Raising a 2-RDM bound without knowing the answer: 8 electrons in 7 orbitals of the singlet C[C]O

The singlet C₂H₄O (SMILES C[C]O, with its heavy atoms numbered from the left). Bond lengths in Å: C2–O 1.28; C1–H4 1.09. We keep 8 electrons in 7 localized RHF/cc-pVDZ orbitals, and freeze the other 16. Filled in the mean field: 1 = σ(C2–O), 2 = σ(C1–H4), 3 = π(C2–O), 4 = sp(C2). Empty: 5 = π*(C2–O), 6 = σ*(C1–H4), 7 = σ*(C2–O).

H = Σ h_pq E_pq + ½ Σ (pq|rs)(E_pq E_rs − δ_qr E_ps), where E_pq = a_p†a_q + b_p†b_q, and a and b annihilate up and down electrons. Our bounds are for this finite model, defined by these rounded integrals, with h_pq = h_qp, (pq|rs) = (qp|rs) = (rs|pq) and all others zero. Repulsion integrals under 10 were replaced by their mean field. All energies are in millihartree.
h11 = −4621, h22 = −2712, h33 = −3594, h44 = −3085, h55 = −3108, h66 = −1830, h77 = −3091, h12 = 21, h14 = −131, h16 = −12, h17 = 144, h23 = −44, h24 = −3, h25 = −101, h26 = −156, h27 = 9, h35 = 61, h36 = 45, h45 = −23, h47 = −130, h56 = −68, h67 = 31
(11|11) = 907, (11|22) = 225, (11|33) = 666, (11|44) = 431, (11|55) = 525, (11|66) = 224, (11|77) = 737, (22|22) = 680, (22|33) = 200, (22|44) = 253, (22|55) = 274, (22|66) = 626, (22|77) = 247, (33|33) = 683, (33|44) = 336, (33|55) = 440, (33|66) = 199, (33|77) = 563, (44|44) = 636, (44|55) = 523, (44|66) = 246, (44|77) = 492, (55|55) = 583, (55|66) = 267, (55|77) = 552, (66|66) = 629, (66|77) = 243, (77|77) = 690
(13|13) = 77, (14|14) = 15, (15|15) = 19, (17|17) = 169, (25|25) = 11, (26|26) = 151, (35|35) = 86, (37|37) = 28, (45|45) = 68, (47|47) = 42, (57|57) = 40
(11|16) = 12, (11|17) = −106, (11|23) = 10, (11|25) = 26, (11|26) = 30, (11|27) = −12, (11|35) = −59, (11|36) = −15, (11|47) = 57, (22|17) = 26, (22|23) = −16, (22|24) = −10, (22|25) = −49, (22|27) = 16, (22|35) = 28, (22|45) = 12, (22|47) = −20, (33|17) = −129, (33|25) = 19, (33|26) = 23, (33|35) = −121, (33|36) = −16, (33|47) = 43, (44|14) = 21, (44|17) = 81, (44|23) = 10, (44|25) = 29, (44|26) = 25, (44|35) = 70, (44|47) = −10, (55|14) = 12, (55|17) = 56, (55|23) = 12, (55|25) = 33, (55|26) = 35, (55|35) = 51, (66|17) = 24, (66|23) = −14, (66|25) = −43, (66|27) = 14, (66|35) = 26, (66|36) = 10, (66|47) = −19, (77|17) = −25, (77|23) = 10, (77|25) = 29, (77|26) = 32, (77|27) = −11, (77|35) = −14, (77|36) = −11, (77|47) = 29
(13|37) = −23, (13|45) = 21, (13|57) = 38, (14|17) = 18, (14|35) = 11, (14|47) = 16, (15|37) = 19, (15|45) = 15, (15|57) = 16, (17|35) = 92, (17|47) = −13, (26|56) = −19, (34|45) = 20, (35|47) = −10, (45|57) = 23

We want a good lower bound on the energy E of the lowest singlet, and will compare with a trial state only at the end. The variational 2-RDM (two-electron reduced density matrix) lower bound, or bootstrap, is a semidefinite program. Its unknowns are the one- and two-body moments (expectation values), and it minimizes ⟨H⟩ under conditions that the true state meets. The moments that it finds, the minimizer, need not be those of any state. They can be taken real, and averaged over spin rotations. We start with the sum rules ⟨N⟩ = 8, ⟨E_pq N⟩ = 8⟨E_pq⟩ and ⟨S²⟩ = 0, and with ⟨O†O⟩ ≥ 0 for every O that removes two electrons (the P condition), adds two (Q) or moves one (G). At each step we try further conditions, going on to larger ones, up to a limit, if none gains much. We shortlist them by their results, and from that list keep the cheapest that gains at least nine tenths as much as the best.

For orbital 1, say, α1 = a1†a1, β1 = b1†b1, α1′ = 1 − α1, n1 = E11, m1 = 2 − n1, S1 is its spin, and z1, s1 and d1 project on zero, single and double occupation. Numbers are computed in floating point unless they are called proved. Proved bounds are rounded outwards. Unproved energies and gains can be off by 1 in their last digit, as we round them so that they add up. Working uses the printed numbers, an expectation value given without working uses the unrounded moments, and a 0 may be a small number rounded.

Step 1. P, Q and G give −16913.480. We show a few of the moments, rounded, in units of 10⁻⁴.
moment | meaning | minimizer
n5 | electrons in π*(C2–O) | 510
m4 | holes in sp(C2) | 293
m3 | holes in π(C2–O) | 248
m4n5 | holes in sp(C2) times electrons in π*(C2–O) | 558
m3n5 | holes in π(C2–O) times electrons in π*(C2–O) | 396
m2n6 | holes in σ(C1–H4) times electrons in σ*(C1–H4) | 336
S3·S5 | spin correlation of π(C2–O) and π*(C2–O) | −69
S1·S7 | spin correlation of σ(C2–O) and σ*(C2–O) | −40
S5·S7 | spin correlation of π*(C2–O) and σ*(C2–O) | −29
E54² | a pair from sp(C2) to π*(C2–O) | −2161
E62² | a pair from σ(C1–H4) to σ*(C1–H4) | −1810
E53² | a pair from π(C2–O) to π*(C2–O) | −1546

Erdahl's T1 condition is ⟨O†O + OO†⟩ ≥ 0 for any sum O of products of three annihilators. The three-body terms cancel. T2 is like T1, but for products of a creator followed by two annihilators. The negative eigenvalues of the whole T1 matrix, over spin orbitals, add up to −781 in those units, with most weight on products of the orbitals 246 (10%), 457 (9%), 357 (8%) and 126 (8%). Those of T2 add up to −3883, led by 5†26 (3%), 1†45 (3%), 3†45 (3%) and 7†26 (2%).

To find the numbered tests, we scan thousands of simple inequalities at the minimizer, and pick a few that it breaks, favouring short ones with a large estimated gain.

(1) The spin of π(C2–O) can couple to σ*(C2–O) only while that holds one electron, and S3·S7 is −¾ in a singlet and ¼ in a triplet. So S3·S7 ≤ ¼ s7.
⟨¼ s7 − S3·S7⟩ = ¼(61) − 22 = −6.75, which is impossible.

(2) An odd number of electrons in σ(C1–H4), sp(C2) and σ*(C1–H4) leaves a net spin. With Y = m2 + m4 − n6 − 1 and T = S2 + S4 + S6, Y + 2Tz is odd, so its square is at least 1, and averaging over rotations gives 3Y² + 4T² ≥ 3.
⟨Y²⟩ = ⟨1 − m2 − m4 + 3 n6 + 2 z2 + 2 z4 + 2 d6 + 2 m2m4 − 2 m2n6 − 2 m4n6⟩ = 10000 − 172 − 293 + 3(176) + 2(86) + 2(134) + 2(83) + 2(40) − 2(336) − 2(84) = 9909
⟨T²⟩ = ⟨¾ s2 + ¾ s4 + ¾ s6 + 2 S2·S4 + 2 S2·S6 + 2 S4·S6⟩ = ¾(1) + ¾(25) + ¾(9) + 2(0) + 2(0) + 2(−1) = 24.25
⟨3Y² + 4T² − 3⟩ = 3(9909) + 4(24.25) − 30000 = −176, which is impossible.

T2′ extends T2 by letting each of its two squares add its own single annihilators, on any of the same orbitals, to O. Braces limit O to some orbitals. Three sets in braces give the orbitals for each of O's three factors. We can ask that a few orbitals have a positive reduced density matrix, with only the electron numbers and spins that the other orbitals can complete. Its higher moments are new unknowns, shared with any other condition on those orbitals.
A condition's cost is its number of Lagrange multipliers: one for an equation or inequality, and r(r + 1)/2 for each spin block with r rows, which makes 3724 for P, Q and G. Its least eigenvalue is that of its matrix at the current minimizer, in the moments' units, with a row for each distinct product of operators. Its gain is the rise in the bound when we add it and solve again. A density matrix has a row for each allowed state. Higher moments are chosen to make the least eigenvalue as large as possible, even where kept conditions share them.
To search for good orbitals for a type of condition, we estimate the gains of many choices, solve with up to three of the most promising, and list the best. Other candidates may just take the orbitals of a numbered test. In all we solve with 19 conditions, and list 9.
condition | cost | least eigenvalue | gain
(1) alone | 1 | – | 0.039
(2) alone | 1 | – | 0.115
density matrix of {3,7} | 15 | −3.2 | 0.039
(2) for every choice of orbitals | 35 | – | 0.123
T2 on {2,5} | 39 | −7.6 | 0.060
T2′ on {1}†{5}{1,4} | 58 | −8.1 | 0.039
density matrix of {1,4,5} | 105 | −1.5 | 0.450
T2 on {5,7}†{2,6}{5,6} | 126 | −18 | 0.350
T1 on {2,4,5,6} | 220 | −11 | 0.295
We keep the density matrix of {1,4,5}, and the bound rises to −16913.030.

Step 2. From here on we mostly pick moments that have changed a lot, or that a test below depends on.
moment | meaning | last minimizer | minimizer
m1m4 | holes in σ(C2–O) times holes in sp(C2) | 56 | 20
m2m4 | holes in σ(C1–H4) times holes in sp(C2) | 40 | 32
S1·S6 | spin correlation of σ(C2–O) and σ*(C1–H4) | −2 | 4
E54² | a pair from sp(C2) to π*(C2–O) | −2161 | −2198
E52n5 | an electron from σ(C1–H4) to π*(C2–O), times electrons in π*(C2–O) | −42 | −47

The negative eigenvalues of T2 add up to −3663, led by 5†26 (3%), 3†45 (3%), 5†17 (3%) and 4†35 (2%).

(3) W = 2 S5·S6 − S1·S6 vanishes unless σ*(C1–H4) has an unpaired electron. If only orbital 5 has one too, W ≥ −3/2, and if only 1 has, W ≥ −¼. If both have, W is ¼ in the quartet and −¼ ± ½√7 in the doublets. So, rounding down, W ≥ −(13/8) s6.
⟨(13/8) s6 + 2 S5·S6 − S1·S6⟩ = (13/8)(10) + 2(−12) − 4 = −11.75, which is impossible.

(4) This tests the amplitude for moving an electron from π*(C2–O) to σ*(C1–H4) with the T1 operators u = a2a4a6 and v = a2a4a5, writing (u,v) for ⟨u†v + vu†⟩.
(u,u) = ⟨α2α4α6 + α2′α4′α6′⟩ = ⟨½ n6 + ¼ m2m4 − ¼ m2n6 − ¼ m4n6 + ⅓ S2·S4 + ⅓ S2·S6 + ⅓ S4·S6⟩ = ½(175) + ¼(32) − ¼(333) − ¼(65) + ⅓(0) + ⅓(0) + ⅓(−1) ≈ −4.3, which is already impossible
(v,v) = ⟨α2α4α5 + α2′α4′α5′⟩ = ⟨½ n5 + ¼ m2m4 − ¼ m2n5 − ¼ m4n5 + ⅓ S2·S4 + ⅓ S2·S5 + ⅓ S4·S5⟩ = ½(505) + ¼(32) − ¼(141) − ¼(552) + ⅓(0) + ⅓(−3) + ⅓(2) ≈ 87
(u,v) = ⟨a6†a5 − a6†a5α2′ − a6†a5α4′⟩ = ⟨½ E65 − ⅙ E65m2 − ⅙ E65m4 − ⅙ E62E25 − ⅙ E64E45⟩ = ½(54) − ⅙(19) − ⅙(42) − ⅙(12) − ⅙(23) = 11
For O = 10u − v, (O,O) = 100(−4.3) + 87 − 20(11) = −563, which is impossible.

(5) This tests the amplitude for moving an electron from σ(C1–H4) to π*(C2–O) with the T2 operators u = b5†a2a6, v = b2†a2a6 and w = b5†a5a6.
(u,u) = ⟨α2β5′α6 + α2′β5α6′⟩ = ⟨½ n6 + ¼ m2n5 − ¼ m2n6 − ¼ n5n6 + ⅓ S2·S5 + ⅓ S2·S6 + ⅓ S5·S6⟩ = ½(175) + ¼(141) − ¼(333) − ¼(157) + ⅓(−3) + ⅓(0) + ⅓(−12) = −4.75, which is already impossible
(v,v) = ⟨α2β2′α6 + α2′β2α6′⟩ = ⟨½ m2 − z2 + ⅔ S2·S6⟩ = ½(170) − 85 + ⅔(0) = 0
(w,w) = ⟨α5β5′α6 + α5′β5α6′⟩ = ⟨½ n5 − d5 + ⅔ S5·S6⟩ = ½(505) − 189 + ⅔(−12) = 55.5
(u,v) = ⟨b5†b2α2′ − b5†b2α6⟩ = ⟨½ E52m2 − ⅓ E52n6 − ⅙ E62E56⟩ = ½(−4) − ⅓(14) − ⅙(0) ≈ −6.7
(u,w) = ⟨−a5†a2β5 + a5†a2α6⟩ = ⟨−½ E52n5 + ⅙ E52n6 − ⅙ E62E56⟩ = −½(−47) + ⅙(14) − ⅙(0) ≈ 25.8
(v,w) = ⟨−a2†b5†b2a5⟩ = ⟨⅔ S2·S5⟩ = ⅔(−3) = −2
For O = 4u + v − w, (O,O) = 16(−4.75) + 0 + 55.5 + 8(−6.7) − 8(25.8) − 2(−2) = −276.5, which is impossible.

Doublet or quartet limits O to that spin. Occupation probabilities are only the diagonal of a density matrix: each pattern of up and down electrons on the orbitals gets a nonnegative probability.
We solve with 23 conditions, and list 11.
condition | cost | least eigenvalue | gain
(4) alone | 1 | – | 0.077
(3) alone | 1 | – | 0.020
occupation probabilities of {2,5,6} | 36 | −0.28 | 0.045
density matrix of {2,5,6} | 105 | −1.8 | 0.346
T2 on {5,7}†{2,6}{5,6} | 126 | −15 | 0.172
(5) for every choice of orbitals | 210 | – | 0.140
(3) for every choice of orbitals | 210 | – | 0.055
quartet T2 on {2,3,5,6} | 300 | −21 | 0.315
T2 on {2,4,5,6}†{6}{2,3,5} | 378 | −18 | 0.225
T2 on {2,5,6} | 423 | −18 | 0.270
quartet T2 on {4,5,7}†{1,4,5,7}{3,4,5,7} | 465 | −13 | 0.533
We keep quartet T2 on {4,5,7}†{1,4,5,7}{3,4,5,7}, and the bound rises to −16912.497.

Step 3.
moment | meaning | last minimizer | minimizer
n6 | electrons in σ*(C1–H4) | 175 | 172
m2n5 | holes in σ(C1–H4) times electrons in π*(C2–O) | 141 | 121
S3·S4 | spin correlation of π(C2–O) and sp(C2) | −10 | −2
S5·S6 | spin correlation of π*(C2–O) and σ*(C1–H4) | −12 | −3
E71 | an electron from σ(C2–O) to σ*(C2–O) | −83 | −85

The negative eigenvalues of T1 add up to −591, led by 236 (10%), 246 (9%), 357 (8%) and 457 (7%). Those of T2 add up to −2903, led by 5†26 (4%), 3†45 (3%), 7†26 (2%) and 4†35 (2%).

(6) An odd number of electrons in σ(C1–H4), sp(C2) and σ*(C1–H4) leaves a net spin. With Y = m2 + m4 − n6 − 1 and T = S2 − S4 − S6, Y + 2Tz is odd, so 3Y² + 4T² ≥ 3.
⟨Y²⟩ = ⟨1 − m2 − m4 + 3 n6 + 2 z2 + 2 z4 + 2 d6 + 2 m2m4 − 2 m2n6 − 2 m4n6⟩ = 10000 − 170 − 289 + 3(172) + 2(84) + 2(135) + 2(82) + 2(42) − 2(332) − 2(65) = 9949
⟨T²⟩ = ⟨¾ s2 + ¾ s4 + ¾ s6 − 2 S2·S4 − 2 S2·S6 + 2 S4·S6⟩ = ¾(1) + ¾(19) + ¾(7) − 2(−1) − 2(0) + 2(−2) = 18.25
⟨3Y² + 4T² − 3⟩ = 3(9949) + 4(18.25) − 30000 = −80, which is impossible.

(7) This tests the amplitude for moving an electron from σ(C1–H4) to π*(C2–O) with the T2 operators u = b5†a2a6, v = b5†a5a6, w = b3†a3a6 and x = b6†a2a5.
(u,u) = ⟨α2β5′α6 + α2′β5α6′⟩ = ⟨½ n6 + ¼ m2n5 − ¼ m2n6 − ¼ n5n6 + ⅓ S2·S5 + ⅓ S2·S6 + ⅓ S5·S6⟩ = −4, which is already impossible
(v,v) = ⟨α5β5′α6 + α5′β5α6′⟩ = ⟨½ n5 − d5 + ⅔ S5·S6⟩ = 55
(w,w) = ⟨α3β3′α6 + α3′β3α6′⟩ = ⟨½ m3 − z3 + ⅔ S3·S6⟩ = 52
(x,x) = ⟨α2α5β6′ + α2′α5′β6⟩ = ⟨½ n5 − ¼ m2n5 + ¼ m2n6 − ¼ n5n6 + ⅓ S2·S5 + ⅓ S2·S6 + ⅓ S5·S6⟩ = 264
(u,v) = ⟨−a5†a2β5 + a5†a2α6⟩ = ⟨−½ E52n5 + ⅙ E52n6 − ⅙ E62E56⟩ = 23
(u,w) = ⟨−a3†b5†b3a2⟩ = ⟨⅙ E52m3 − ⅓ E53E32⟩ = −8
(u,x) = ⟨−a6†b6†b5a5⟩ = ⟨−½ E65²⟩ = −12
(v,w) = ⟨−a3†b5†b3a5⟩ = ⟨⅔ S3·S5⟩ = −49
(v,x) = ⟨a6†b6†b5a2⟩ = ⟨½ E62E65⟩ = 4
(w,x) = 0
For O = 10u − 6v − 4w + x, (O,O) = 100(−4) + 36(55) + 16(52) + 264 − 120(23) − 80(−8) + 20(−12) + 48(−49) − 12(4) − 8(0) = −2084, which is impossible.

We solve with 21 conditions, and list 9.
condition | cost | least eigenvalue | gain
(7) alone | 1 | – | 0.061
(6) alone | 1 | – | 0.026
(7) with any coefficients | 10 | −14 | 0.093
occupation probabilities of {2,5,6} | 36 | −0.22 | 0.022
quartet T2 on {2,5,6} | 45 | −15 | 0.179
density matrix of {2,5,6} | 105 | −1.5 | 0.284
T2 on {2,5,6} | 423 | −15 | 0.213
T2 on {2,3,4,5,6,7}†{2}{3,5,6} | 837 | −11 | 0.231
T1 on {1,3,4,5,7} | 875 | −9.3 | 0.380
We keep T1 on {1,3,4,5,7}, and the bound rises to −16912.117.

Step 4.
moment | meaning | last minimizer | minimizer
m2 | holes in σ(C1–H4) | 170 | 169
m2m3 | holes in σ(C1–H4) times holes in π(C2–O) | 75 | 103
m4n6 | holes in sp(C2) times electrons in σ*(C1–H4) | 65 | 37
E51² | a pair from σ(C2–O) to π*(C2–O) | −108 | −154
E52m2 | an electron from σ(C1–H4) to π*(C2–O), times holes in σ(C1–H4) | −3 | −2

The negative eigenvalues of T1 add up to −429, led by 236 (8%), 267 (8%), 167 (7%) and 345 (7%). Those of T2 add up to −2174, led by 5†26 (3%), 2†25 (2%), 6†26 (2%) and 3†45 (2%).

(8) This tests the amplitude for moving an electron from σ(C1–H4) to π*(C2–O) with the T2 operators u = b2†a2a5 and v = b5†a2a5.
(u,u) = ⟨α2β2′α5 + α2′β2α5′⟩ = ⟨½ m2 − z2 + ⅔ S2·S5⟩ = ½(169) − 84 + ⅔(−2) ≈ −0.8, which is already impossible
(v,v) = ⟨α2α5β5′ + α2′α5′β5⟩ = ⟨½ n5 − d5 + ⅔ S2·S5⟩ = ½(489) − 188 + ⅔(−2) ≈ 55
(u,v) = ⟨b5†b2α2′ − b5†b2α5⟩ = ⟨−½ E52n5 + ½ E52m2⟩ = −½(−39) + ½(−2) = 18.5
For O = 5u − v, (O,O) = 25(−0.8) + 55 − 10(18.5) = −150, which is impossible.

We solve with 15 conditions, and list 7.
condition | cost | least eigenvalue | gain
(8) with any coefficients | 3 | −6.6 | 0.021
density matrix of {2,5} | 15 | −1.6 | 0.031
occupation probabilities of {2,5,6} | 36 | −0.07 | 0.002
T1 on {2,3,5,6} | 220 | −8.2 | 0.159
quartet T2 on {2,3,5,6} | 300 | −14 | 0.155
T2′ on {2,5}†{2,5,6}{2,5,6} | 321 | −11 | 0.143
density matrix of {2,3,5,6} | 902 | −0.80 | 0.318
We keep the density matrix of {2,3,5,6}, and the bound rises to −16911.799.

Step 5.
moment | meaning | last minimizer | minimizer
n6 | electrons in σ*(C1–H4) | 171 | 168
m2n5 | holes in σ(C1–H4) times electrons in π*(C2–O) | 127 | 15
n5n6 | electrons in π*(C2–O) times electrons in σ*(C1–H4) | 127 | 15
n6n7 | electrons in σ*(C1–H4) times electrons in σ*(C2–O) | 87 | 101
E71E35 | electrons from σ(C2–O) to σ*(C2–O) and from π*(C2–O) to π(C2–O) | 210 | 208

The negative eigenvalues of T1 add up to −260, led by 156 (17%), 456 (8%), 126 (7%) and 246 (5%). Those of T2 add up to −1294, led by 2†15 (4%), 6†26 (3%), 7†56 (3%) and 5†27 (3%).

(9) This tests the amplitude for moving an electron from π*(C2–O) to σ*(C1–H4) with the T2 operators u = b7†a2a6, v = b1†a1a6, w = b7†a6a7 and x = b7†a2a5.
(u,u) = ⟨α2α6β7′ + α2′α6′β7⟩ = ⟨½ n6 − ¼ m2n6 + ¼ m2n7 − ¼ n6n7 + ⅓ S2·S6 + ⅓ S2·S7 + ⅓ S6·S7⟩ = 1
(v,v) = ⟨α1β1′α6 + α1′β1α6′⟩ = ⟨½ m1 − z1 + ⅔ S1·S6⟩ = 34
(w,w) = ⟨α6α7β7′ + α6′α7′β7⟩ = ⟨½ n7 − d7 + ⅔ S6·S7⟩ = 37
(x,x) = ⟨α2α5β7′ + α2′α5′β7⟩ = ⟨½ n5 − ¼ m2n5 + ¼ m2n7 − ¼ n5n7 + ⅓ S2·S5 + ⅓ S2·S7 + ⅓ S5·S7⟩ = 230
(u,v) = ⟨−a1†b7†b1a2⟩ = ⟨⅙ E72m1 − ⅓ E71E12⟩ = −1
(u,w) = ⟨−a7†a2α6 + a7†a2β7⟩ = ⟨½ E72n7 − ⅙ E72n6 + ⅙ E62E76⟩ = 4
(u,x) = ⟨a6†a5 − a6†a5α2′ − a6†a5β7⟩ = ⟨½ E65 − ⅙ E65m2 − ⅓ E65n7 − ⅙ E62E25 − ⅙ E75E67⟩ = 22
(v,w) = ⟨a1†b7†b1a7⟩ = ⟨−⅔ S1·S7⟩ = 30
(v,x) = 0
(w,x) = ⟨a6†a7†a5a2⟩ = ⟨⅙ E62E75 − ⅙ E72E65⟩ = 2
For O = 10u + 3v − 3w − x, (O,O) = 100(1) + 9(34) + 9(37) + 230 + 60(−1) − 60(4) − 20(22) − 18(30) − 6(0) + 6(2) = −299, which is impossible.

We solve with 17 conditions, and list 8.
condition | cost | least eigenvalue | gain
(9) alone | 1 | – | 0.007
T1 on {2,3,5,6} | 220 | 0.04 | 0.000
quartet T2 on {1,7}†{2,4,6}{1,4,5,6,7} | 300 | −3.9 | 0.016
density matrices of all pairs | 315 | −0.72 | 0.006
T2 on {2,6,7} | 423 | −15 | 0.017
density matrix of {1,3,4,7} | 902 | −0.12 | 0.247
T2 on {2,4,6,7}†{2,6}{5,6,7} | 1200 | −18 | 0.044
quartet T2 on {1,3,4,5,7} | 1275 | −3.9 | 0.234
The last addition has cut the gain of T1 on {2,3,5,6} from 0.159 to 0.000. We keep the density matrix of {1,3,4,7}, and the bound rises to −16911.552.

Step 6.
moment | meaning | last minimizer | minimizer
m1n6 | holes in σ(C2–O) times electrons in σ*(C1–H4) | 90 | 70
m2n7 | holes in σ(C1–H4) times electrons in σ*(C2–O) | 98 | 80
n6n7 | electrons in σ*(C1–H4) times electrons in σ*(C2–O) | 101 | 79
E21 | an electron from σ(C2–O) to σ(C1–H4) | −8 | −11
E51E73 | electrons from σ(C2–O) to π*(C2–O) and from π(C2–O) to σ*(C2–O) | 356 | 381

The negative eigenvalues of T1 add up to −190, led by 156 (11%), 267 (9%), 456 (8%) and 126 (7%). Those of T2 add up to −927, led by 6†26 (3%), 7†56 (3%), 2†15 (3%) and 5†27 (3%).

(10) This tests the amplitude for moving an electron from σ(C1–H4) to σ*(C2–O) with the T2 operators u = b2†a1a7, v = b2†a2a7, w = b2†a1a2 and x = b7†a1a7.
(u,u) = ⟨α1β2′α7 + α1′β2α7′⟩ = ⟨½ m1 − ¼ m1m2 − ¼ m1n7 + ¼ m2n7 + ⅓ S1·S2 + ⅓ S1·S7 + ⅓ S2·S7⟩ = 4
(v,v) = ⟨α2β2′α7 + α2′β2α7′⟩ = ⟨½ m2 − z2 + ⅔ S2·S7⟩ = 0
(w,w) = ⟨α1α2β2′ + α1′α2′β2⟩ = ⟨½ m2 − z2 + ⅔ S1·S2⟩ = 1
(x,x) = ⟨α1α7β7′ + α1′α7′β7⟩ = ⟨½ n7 − d7 + ⅔ S1·S7⟩ = 7
(u,v) = ⟨−a2†a1 + a2†a1β2′ + a2†a1α7⟩ = ⟨−½ E21 + ½ m2E21 + ⅙ E21n7 − ⅙ E71E27⟩ = 2
(u,w) = ⟨−a7†a2α1′ + a7†a2β2′⟩ = ⟨½ E72m2 − ⅙ E72m1 − ⅙ E71E12⟩ = 2
(u,x) = ⟨b7†b2α1′ − b7†b2α7⟩ = ⟨−½ E72n7 + ⅓ E72m1 − ⅙ E71E12⟩ = −6
(v,w) = ⟨a7†a1α2′ − a7†a1β2′⟩ = ⟨−⅙ E71m2 + ⅓ E72E21⟩ = 0
(v,x) = ⟨−a2†b7†b2a1⟩ = ⟨⅙ E71m2 − ⅓ E72E21⟩ = 0
(w,x) = ⟨−a2†b7†b2a7⟩ = ⟨⅔ S2·S7⟩ = −1
For O = 2u − 2v − w + x, (O,O) = 4(4) + 4(0) + 1 + 7 − 8(2) − 4(2) + 4(−6) + 4(0) − 4(0) − 2(−1) = −22, which is impossible.

We solve with 24 conditions, and list 12. From a long list like this one we also drop some at random, but never the best of all.
condition | cost | least eigenvalue | gain
(10) with any coefficients | 10 | −2.3 | 0.005
occupation probabilities of {1,2,7} | 36 | 0 | 0.000
density matrices of all pairs | 315 | −0.19 | 0.001
density matrices of {1,2,6}, {1,2,7}, {2,6,7} and {5,6,7} | 420 | −1.5 | 0.070
T2 on {2,5,6,7}†{2,6}{2,6,7} | 606 | −10 | 0.018
density matrix of {2,5,6,7} | 902 | −0.45 | 0.079
T2′ on {1,2,6,7}†{2,7}{1,2,6,7} | 1806 | −5.5 | 0.032
T1 on {1,2,4,5,6,7} | 2695 | −6.7 | 0.065
T2 on {1,2,4,5,6,7}†{2,6,7}{1,2,6,7} | 4761 | −16 | 0.052
all of T1 | 6958 | −8.3 | 0.160
T2′ on {1,2,4,5,6,7}†{2,6,7}{1,5,6,7} | 10263 | −27 | 0.110
T2 on {1,2,3,4,5,6,7}†{2,6,7}{1,2,5,7} | 11886 | −7.8 | 0.071
We keep all of T1, and the bound rises to −16911.392.

We stop here, as the conditions' gains have become small next to their total so far.

How much is still missing? The bound has risen by 2.088, while the sum of T2's negative eigenvalues, in units of 10⁻⁴, has gone from −3883 to −195. But that sum can't see what T2 itself misses, so a small one doesn't mean a small gap. To know, we need an upper bound.
A configuration lists the number of electrons in each orbital. The upper bound comes from a trial state, here the lowest singlet eigenvector, at −16910.902. Its main configurations, with their weights rounded down, are 2222000 95.9%, 2220200 1.1%, 2022020 0.77%, 1212101 0.62%, 2202200 0.51%, 2212100 0.35%. So the gap was 2.578 and is now 0.490, with 81% of it closed.

These six additions cost 10207. Leaving out each addition in turn would lose 0.000, 0.005, 0.000, 0.045, 0.174 and 0.160. So T1 on {1,3,4,5,7}, for one, could now be dropped. For comparison, P, Q and G would leave 0.832 with all of T1 at a cost of 6958, or 0.035 with all of T2′ at a cost of 74781.

For the conditions that we kept, the Lagrange multipliers write H as a constant plus terms with nonnegative expectation values (a sum-of-squares certificate, too long to print). Rounding them and the trial state, checking in exact arithmetic and rounding the result outwards proves −16911.393 ≤ E ≤ −16910.902.
Evaluating the certificate in the trial state shows where the remaining gap is, rounded so as to add up: 0.005 in P, 0.065 in Q, 0.270 in G, 0.009 in quartet T2 on {4,5,7}†{1,4,5,7}{3,4,5,7}, 0.011 in the density matrix of {2,3,5,6}, 0.017 in the density matrix of {1,3,4,7} and 0.113 in all of T1. The other conditions have under 0.001 each.